Bottom of the lowest band, from local energies, in a one-dimensional lattice without a centre of inversion

A particle in the infinite continuum has H = −∇² + V, where

V = −0.3 C₁ − 0.2 C₂
C₁ = cos x
C₂ = sin 3x

Here x is the position times the lattice's wave number b, and energies are in units of ħ²b²/2m. Bound the least energy E₀, which is measured from V's mean.

Bounds are rounded outwards (lower ones down, upper ones up). Percentages come from the printed numbers.

Term by term V ≥ −(0.3×1 + 0.2×1) = −0.5, and subdividing the cell proves V ≥ v = −0.466. To improve on E₀ ≥ −0.466, write H = (∇ + ∇S)†·(∇ + ∇S) + ε, with S real and periodic. Here ε = V + ∇²S − |∇S|² is the local energy of exp(−S). The first term is nonnegative and annihilates exp(−S), so min ε ≤ E₀ ≤ max ε (Barta).

Build S from C₁ and C₂. Each symmetrized wave C below has −∇²C = tC, so its coefficient in ∇Cᵢ·∇Cⱼ is that in CᵢCⱼ times (tᵢ + tⱼ − t)/2.

wave | t | size at most
C₁ | 1 | 1
C₂ | 9 | 1
C₃ = cos 2x | 4 | 1
C₄ = sin 2x | 4 | 1
C₅ = sin 4x | 16 | 1
C₆ = cos 6x | 36 | 1

C₁² = 1/2 + (1/2) C₃, so |∇C₁|² = 1/2 − (1/2) C₃
C₁C₂ = (1/2) C₄ + (1/2) C₅, so ∇C₁·∇C₂ = (3/2) C₄ − (3/2) C₅
C₂² = 1/2 − (1/2) C₆, so |∇C₂|² = 9/2 + (9/2) C₆

For S = s₁C₁ + s₂C₂, ε has mean −0.5 s₁² − 4.5 s₂², and its terms include C₁ times −0.3 − s₁ and C₂ times −0.2 − 9 s₂.

The coefficients −0.3 and −1/45 would make ∇²S cancel V. Tuned for a term-by-term estimate, S = −0.3 C₁ − 0.022 C₂ gives
ε = −0.047178 − 0.002 C₂ + 0.045 C₃ − 0.0198 C₄ + 0.0198 C₅ − 0.002178 C₆.
The waves add up to at most 0.08878 in size, so E₀ ≥ −0.1360.

Tuned for the true minimum, S = −0.27 C₁ − 0.02 C₂ gives
ε = −0.03825 − 0.03 C₁ − 0.02 C₂ + 0.03645 C₃ − 0.0162 C₄ + 0.0162 C₅ − 0.0018 C₆.
At x = 3π/2, ε ≈ −0.0929, and subdivision proves −0.1014 ≤ ε ≤ 0.043 everywhere.

Since min ε is concave in S, it can be maximized numerically, and then proved by subdivision. The listed waves join S in order of their terms' sizes in the last ε above. The shortfall is measured from the upper end of −0.04564038 ≤ E₀ ≤ −0.04564037, which Ritz's method and a Schur complement give in 53 fully symmetric functions (the ground state is positive, so it has that symmetry).

waves in S | rounded coefficients of C₁, C₂ | E₀ ≥ | relative shortfall | time
C₁ and C₂ | −0.27, −0.020 | −0.1013 | 122% | 19 ms
+ C₃, C₄ | −0.28, −0.020 | −0.0622 | 36% | 19 ms
+ C₅, C₆ | −0.29, −0.021 | −0.0504 | 10% | 20 ms
+ 6 more from the previous row's ε | −0.29, −0.022 | −0.0494 | 8.2% | 23 ms
+ 12 more from the previous row's ε | −0.29, −0.022 | −0.0489 | 7.1% | 61 ms

Second-order perturbation theory gives −0.3²×(1/2)/1 − 0.2²×(1/2)/9 ≈ −0.04722, which is provably too low, by about 3.5% of |E₀|.

Scale V by λ, and compare the first row's bound and relative shortfall with those of the Schur complement on the 7 functions of least t, which lowers λV among the rest to a floor proved afresh for each λ. Barta's bounds use the unrounded coefficients.

λ | E₀ at most | floor of λV | rounded coefficients in S | Barta | Schur
1 | −0.04564037 | −0.466 | −0.27, −0.020 | −0.1013 (122%) | −0.04564129 (0.0020%)
4 | −0.54811 | −1.87 | −0.45, −0.084 | −0.821 (50%) | −0.54854 (0.078%)
16 | −4.048 | −7.45 | −0.79, −0.26 | −4.69 (16%) | −4.107 (1.5%)

The Schur bound is the higher at each of these depths.